A strict-correlation bound on the ground state of four electrons hopping on 7 sites of a kagome lattice

A finite lattice model has four spin-polarized electrons, at most one per site. Along two unit vectors at 60°, the sites are A (2,0), B (4,0), C (1,1), D (2,1), E (3,1), F (0,2), G (2,2):

    A   B
   C D E
  F   G

The Coulomb pair energy 36/r is rounded to w = 36, 21, 18, 14, 10 at squared distances r² = 1, 3, 4, 7, 12. A trap 2r² around D gives the rounded site energies v = A 2, B 6, C 2, D 0, E 2, F 6, G 2. With n_i counting the particles on site i, the Hamiltonian is Ĥ = T + Σ v_i n_i + W, where W is the total repulsion and T hops with amplitude −t = −10 along the bonds AC, AD, BE, CD, CF, DE, DG, EG. E₀ is its lowest eigenvalue.

Bounds are rounded outwards (lower ones down, upper ones up). Gaps come from the printed numbers.

The pair energies are
   B  C  D  E  F  G
A 18 36 36 21 18 18
B    14 21 36 10 18
C       36 18 36 21
D          36 21 36
E             14 36
F                18

Upper bounds. Without hopping, the best configuration (list of occupied sites) is ABFG, with repulsion 18 + 18 + 18 + 10 + 18 + 18 = 100 and site energy 16, so E₀ ≤ 116. A trial vector from diagonalizing 35 states gives E₀ ≤ 91.124, with ⟨n⟩ = A 0.74, B 0.92, C 0.24, D 0.21, E 0.24, F 0.92, G 0.74 (rounding makes them total 4.01). Gaps are relative to the 24.876 that hopping gains.

Lower bounds. For any potential u, Ĥ = (T + Σ (v_i + u_i) n_i) + (W − Σ u_i n_i). The first part describes free fermions, and is at least the sum of its lowest filled levels, which are rounded down here. The second is classical, and is at least its minimum over the 35 configurations.
1. Take u = 0. The filled levels sum to −25.407 − 11.300 + 1.210 + 3.960 = −31.537. The classical minimum is 100, at ABFG. So E₀ ≥ 68.463 (gap 91%).
2. Take u = −v, which leaves bare hopping. The filled levels sum to −26.856 − 14.143 − 3.350 + 0.000 = −44.349. The classical minimum is 100 + 16 = 116, at ABFG. So E₀ ≥ 71.651 (gap 78%).
3. Take the mean field of the trial occupations, Σ_{j≠i} w_ij ⟨n_j⟩, rounded and shifted: u = (16, 0, 48, 57, 48, 0, 16). The filled levels sum to 2.449 + 3.477 + 10.260 + 15.752 = 31.938. The classical minimum is 161 − 153 = 8, at BCDE (tied with CDEF). So E₀ ≥ 39.938 (gap 206%).
4. Maximize over u, which is Kohn–Sham theory with the strictly correlated functional, and round: u = (8, 0, 22, 32, 22, 0, 8). The filled levels sum to −7.288 − 0.597 + 5.204 + 8.306 = 5.625. The classical minimum is 124 − 40 = 84, at ABDF (tied with ABFG, ADEF, BCDF, BCDG, BCEF, BDEF and BDFG). So E₀ ≥ 89.625 (gap 6.0%).

Before u is rounded, mixtures of the free ground states and of the classical minima share one density, A 0.73, B 0.90, C 0.26, D 0.21, E 0.26, F 0.90, G 0.73 (uncertified; rounding makes them total 3.99). The determinant of the filled levels is itself a trial state, with energy at most 91.4. The gap of 1.499 has two sources: the trial vector lies 0.154 above step 4's sum of levels and 1.345 above its classical minimum. Eight of the vector's likeliest configurations are
configuration | repulsion W | Σu | W − Σu above its minimum | probability
ABFG | 18 + 18 + 18 + 10 + 18 + 18 = 100 | 16 | 0 | 0.428
ABEF | 18 + 21 + 18 + 36 + 10 + 14 = 117 | 30 | 3 | 0.100
BCFG | 14 + 10 + 18 + 36 + 21 + 18 = 117 | 30 | 3 | 0.100
ABDF | 18 + 36 + 18 + 21 + 10 + 21 = 124 | 40 | 0 | 0.076
BDFG | 21 + 10 + 18 + 21 + 36 + 18 = 124 | 40 | 0 | 0.076
ABCG | 18 + 36 + 18 + 14 + 18 + 21 = 125 | 38 | 3 | 0.050
AEFG | 21 + 18 + 18 + 14 + 36 + 18 = 125 | 38 | 3 | 0.050
BCEF | 14 + 36 + 10 + 18 + 36 + 14 = 128 | 44 | 0 | 0.028

Changing the hopping, with u optimized anew and each gap relative to that hopping's gain:
t | E₀ ≥, with u = 0 | E₀ ≥, best u | E₀ ≤ | gap
1 | 104.6 | 115.6453 | 115.6871 | 13%
2 | 101.9 | 114.559 | 114.728 | 13%
8 | 77.2 | 97.28 | 98.56 | 7.3%
10 | 68.4 | 89.625 | 91.124 | 6.0%
20 | 24.3 | 48.03 | 50.15 | 3.2%
80 | −241.7 | −215.51 | −212.75 | 0.84%